Temple and Schur bounds for Fe₄ as a sulfide-bridged cubane

All 4 sites are Fe²⁺ (s = 2). H = Σ J Sᵢ·Sⱼ over 6 bonds (model values, cm⁻¹):
J = 110 on 2–4
J = 100 on 1–2, 1–3, 1–4, 2–3
J = 70 on 3–4
Bound E(S), the lowest energy of total spin S, and find the ground state's spin.

Bounds are rounded outwards (lower ones down, upper ones up), and the squared elements w and the terms of Schur's sum are rounded up. Errors and differences come from the printed numbers.

With S(…) summing spins, H is H₀ = 70 S₃·S₄ + 100 S₁·S(3,4) + 100 S(1,3,4)·S₂ plus V = 10 S₂·S₄. If S(3,4) and S(1,3,4) have spins a and b, H₀ has Kambe's levels ε = −15 a(a+1) + 50 S(S+1) − 1020. Also 10 S₂·S₄ ≥ −10×2×(2 + 1) = −60.

By Weyl, a sector's nth level is at least its nth ε − 60; ρ is this bound for n = 2. Its first Kambe state has ⟨H⟩ = η ≥ E, where each bond of V adds J × projection factors × the dot product of the groups it joins. V's squared elements w to other states follow from 6j symbols, and only nonzero ones are listed. Temple gives E ≥ η − Σw/(ρ − η) if η < ρ. The Schur complement gives E ≥ L if L < ρ and Σ w/(ε − 60 − L) ≤ η − L.

S = 0, 5 multiplets: (a, b) = (4, 2) at ε = −1320, (3, 2) at −1200, (2, 2) at −1110, (1, 2) at −1050, …
  η = −1320 + 10×(5/6)×(−6) = −1370, and ρ = −1260.
  To (3, 2) at −1200: w = 10²×9/7 < 128.6
  Temple: E ≥ −1370 − 128.6/110 ≥ −1371.170.
  Schur: L = −1371.157 works, as 128.6/111.157 ≤ 1.157 ≤ 1.157.

S = 1, 12 multiplets: (a, b) = (4, 2) at ε = −1220, (4, 3) at −1220, (3, 1) at −1100, (3, 2) at −1100, …
  η = −1220 + 10×(5/6)×(−5) = −3785/3, between −1261.6667 and −1261.6666. The lowest ε is degenerate, so Weyl's E ≥ −1280 stands.

Diagonalization certifies −1370.92342 ≤ E(0) ≤ −1370.92341. Errors from that upper end, relative to η − E ≈ −1370 + 1370.92341 = 0.92341, with Schur and Ritz keeping the lowest Kambe states exactly:
  Weyl: ≥ −1380 (983%)
  Temple: ≥ −1371.170 (27%)
  1 state: ≥ −1371.157 (25%), ≤ −1370 (100%)
  2 states: ≥ −1370.9258 (0.26%), ≤ −1370.912 (1.2%)
  3 states: ≥ −1370.92344 (<0.01%), ≤ −1370.92331 (0.011%)
Second-order perturbation theory, −1370 − 128.6/120 ≈ −1371.072, is too low by 16% of η − E.

For other spins Weyl gives E(2) ≥ −1080 from (4, 2), E(3) ≥ −780 from (4, 2), E(4) ≥ −380 from (4, 2), and no less for the rest. So S = 0 is lowest, by between −1280 + 1370.92341 = 90.92341 and −1261.6666 + 1370.92342 = 109.25682 cm⁻¹.